The saturation field of the spin-1 Heisenberg diamond chain

Each cell n ∈ ℤ has spins aₙ, bₙ and cₙ of length 1 (ħ = 1), and

H = H₀ − h Sᶻ_total, with H₀ = Σₙ [aₙ·bₙ + aₙ·cₙ + bₙ·aₙ₊₁ + cₙ·aₙ₊₁ + 0.5 bₙ·cₙ].

Bracket h_sat, the least h at which the polarized state is a ground state.

Upper bounds are rounded up, after adding a tiny safety margin.

The polarized state has ⟨H₀⟩ = 4 × 1 + 0.5 × 1 = 4.5 per cell. A magnon (one spin lowered by a step) of momentum k costs an eigenvalue of h + T, where the Hermitian matrix T has

T_aa = −4, T_bb = −2.5, T_cc = −2.5, T_ab = 1 + e^(−ik), T_ac = 1 + e^(−ik), T_bc = 0.5.

With u = cos k, det(h + T) = (h − 3)(h² − 6h − 4u + 4). This is h(h − 3)(h − 6) at k = 0 and (h − 3)(h − 4)(h − 2) at k = π. Over all k, the largest root in h occurs at k = 0. Below it a magnon lowers the energy, so h_sat ≥ h₁ = 6, where det(h + T) = −12(u − 1).

For each spin let ν = s − Sᶻ and β = S⁺/√(2s). Then, summing the quadratic form over sites, H = const + β†(h + T)β + V, with

V = Σₙ [ν(aₙ)ν(bₙ) + ν(aₙ)ν(cₙ) + ν(bₙ)ν(aₙ₊₁) + ν(cₙ)ν(aₙ₊₁) + 0.5 ν(bₙ)ν(cₙ) + (h − 4) ν(aₙ)(ν(aₙ) − 1)/2 + (h − 2.5) ν(bₙ)(ν(bₙ) − 1)/2 + (h − 2.5) ν(cₙ)(ν(cₙ) − 1)/2].

At h = 6, with |A|² = A†A, β†(h + T)β = Σₙ [(1/28) |2a⁺ₙ + 7b⁺ₙ + c⁺ₙ + 2a⁺ₙ₊₁|² + (3/28) |a⁺ₙ + 4c⁺ₙ + a⁺ₙ₊₁|² + (1/4) |a⁺ₙ − a⁺ₙ₊₁|²]. Every part is nonnegative at h₁, so h_sat = h₁ exactly.

For comparison, H is the sum of the translates of

K = a₁·b₁ + a₁·c₁ + b₁·a₂ + c₁·a₂ + (1/2) b₁·c₁ − h[(1/2) (aᶻ₁ + aᶻ₂) + bᶻ₁ + cᶻ₁],

whose polarized state lies below all its states with 1, 2, 3 and 4 magnons beyond h ≈ 6.00000, 5.414, 4.878 and 4.406 respectively (no larger number needs more than the highest of these), so h_sat ≤ 6.00001.

With coupling g on bₙ·cₙ, the cluster c₁…b₃ confirms each h₁ as h_sat to 0.00001:

g | h₁ | reached at
−0.5 | 6 | k = 0
0.25 | 6 | k = 0
0.75 | 6 | k = 0
1 | 6 | k = 0
1.5 | 6 | k = 0
2 | 6 | every k